A one-dimensional cluster A₂BC with contact forces

The real line holds two bosons A of mass 4, one particle B of mass 5 and one particle C of mass 5. H = Σpᵢ²/2mᵢ + Σgᵢⱼδ(xᵢ − xⱼ) over six pairs (ħ = 1), where g(AA) = −1, g(AB) = −4, g(AC) = −1 and g(BC) = −3. Is A₂BC stable, and where is the bottom E of its spectrum?

Decimal bounds, including those on the margin of stability, are rounded outwards (lower ones down, upper ones up). Percentages come from the printed bounds.

A pair of reduced mass μ has the cusp exp(−κ|x|), with κ = −μg: κ(AA) = 1 × 2 = 2, κ(AB) = 4 × 20/9 = 80/9, κ(AC) = 1 × 20/9 = 20/9 and κ(BC) = 3 × 5/2 = 15/2. So A₂ is bound at −½ × 2 × 1 = −1, AB is bound at −½ × 80/9 × 4 = −160/9, AC is bound at −½ × 20/9 × 1 = −10/9 and BC is bound at −½ × 15/2 × 3 = −45/4.

Hall–Post: the internal kinetic energy is the sum of the pairs' relative ones with weights (mᵢ + mⱼ)/18, and each weight divides that pair's energy. That gives E ≥ −1/(4/9) − 2 × (160/9)/(1/2) − 2 × (10/9)/(1/2) − (45/4)/(5/9) = −1765/18 ≥ −98.0556.

Barta: E is at least the least Hψ/ψ of any positive ψ. The product ψ of the six cusps cancels every δ, and decays in each gap at the rate a = Σκ of the pairs spanning it. With vᵢ = −∂ᵢ ln ψ/mᵢ, the six orderings up to reflection have
ordering | a | v | Hψ/ψ = −Σ½mv² | probability
AABC | 118/9, 200/9, 215/18 | −59/18, −41/18, 37/18, 43/18 | −3481/162 − 1681/162 − 6845/648 − 9245/648 = −2041/36 | 0.2173
AACB | 118/9, 200/9, 455/18 | −59/18, −41/18, −11/18, 91/18 | −3481/162 − 1681/162 − 605/648 − 41405/648 = −3481/36 | 0.1027
ABAC | 118/9, 371/18, 215/18 | −59/18, −3/2, 13/6, 43/18 | −3481/162 − 45/8 − 169/18 − 9245/648 = −5483/108 | 0.2343
ABCA | 118/9, 371/18, 118/9 | −59/18, −3/2, 3/2, 59/18 | −3481/162 − 45/8 − 45/8 − 3481/162 = −17569/324 | 0.2135
ACAB | 118/9, 371/18, 455/18 | −59/18, −3/2, −7/6, 91/18 | −3481/162 − 45/8 − 49/18 − 41405/648 = −10123/108 | 0.1107
BAAC | 455/18, 371/18, 215/18 | −91/18, 7/6, 13/6, 43/18 | −41405/648 − 49/18 − 169/18 − 9245/648 = −29249/324 | 0.1215
The least value, in AACB, proves E ≥ −3481/36 ≥ −96.6945. The probabilities go as 1/Πa, and averaging with their unrounded values gives E ≤ −67.0679.

The v need not be a gradient. Squaring ∂ᵢ + mᵢvᵢ proves E ≥ −max Σ½mv² whenever the separation speeds of two neighbours, before and after their exchange, add up to at least −2g: 2 for AA, 8 for AB, 2 for AC and 6 for BC. The optimum rounds to this, with v reversed and negated in mirror images.
ordering | v | Σ½mv²
AABC | −3.52, −2.52, 1.72, 3.1 | 68.9026
AACB | −2.89, −1.89, −0.39, 4.23 | 68.9609
ABAC | −4.14, −1.34, 2.42, 2.72 | 68.977
ABCA | −4.09, −1.24, 1.76, 3.46 | 68.9874
ACAB | −2.88, −1.34, −0.84, 4.31 | 68.92925
BAAC | −4.38, 0.82, 1.82, 2.28 | 68.9266
In ABAC, for instance, AB has 2.8 + 5.2 = 8 with BAAC, BA has 3.76 + 4.24 = 8 with AABC and AC has 0.3 + 1.7 = 2 with ABCA. Hence E ≥ −68.9874.

For an upper bound, let the rate in a gap depend freely on the two groups that it separates: a = 14.1 for A–ABC, 23.2 for B–A₂C, 13.3 for C–A₂B, 22.6 for A₂–BC and 21.2 for AB–AC.
ordering | probability | v | Σ½mv² | contacts Σga
AABC | 0.2039 | −3.525, −2.125, 1.86, 2.66 | 60.22 | −14.1 − 90.4 − 39.9 = −144.4
AACB | 0.1169 | −3.525, −2.125, −0.12, 4.64 | 87.74 | −14.1 − 22.6 − 69.6 = −106.3
ABAC | 0.2174 | −3.525, −1.42, 1.975, 2.66 | 55.38 | −56.4 − 84.8 − 13.3 = −154.5
ABCA | 0.2051 | −3.525, −1.42, 1.42, 3.525 | 59.78 | −56.4 − 63.6 − 14.1 = −134.1
ACAB | 0.1246 | −3.525, −1.42, −0.5, 4.64 | 84.22 | −14.1 − 21.2 − 92.8 = −128.1
BAAC | 0.1321 | −4.64, 0.5, 1.975, 2.66 | 79.81 | −92.8 − 21.2 − 13.3 = −127.3
The unrounded entries give E ≤ −67.8631, and sums of 3, 8 and 24 such functions, with identical particles told apart and then symmetrized, give −68.0217, −68.1819 and −68.2510 (0.79 s).

Against E ≤ −68.2510, relative gaps are 44% for Hall–Post, 42% for Barta and 1.0% for the unrounded v, whose bound is −68.9485 (9 ms). Uncertified, the optimum's multipliers (and the trial state) give probability 0.194 (0.208) to ABAC, 0.191 (0.200) to ABCA and 0.187 (0.198) to AABC, the trial state's three likeliest orderings, while ⟨δ⟩ is 6.95 (7.21) for AA, 10.84 (10.66) for AB, 6.94 (7.18) for AC and 10.11 (9.87) for BC.

The same bound on the fragments gives thresholds of at least −42.9636 for C + A₂B, at least −35.9692 for A + ABC, −170/9 for AB + AC, −49/4 for A₂ + BC and at least −4.2960 for B + A₂C. So A₂BC is stable, by at least 25.2874, or about 37% of |E|.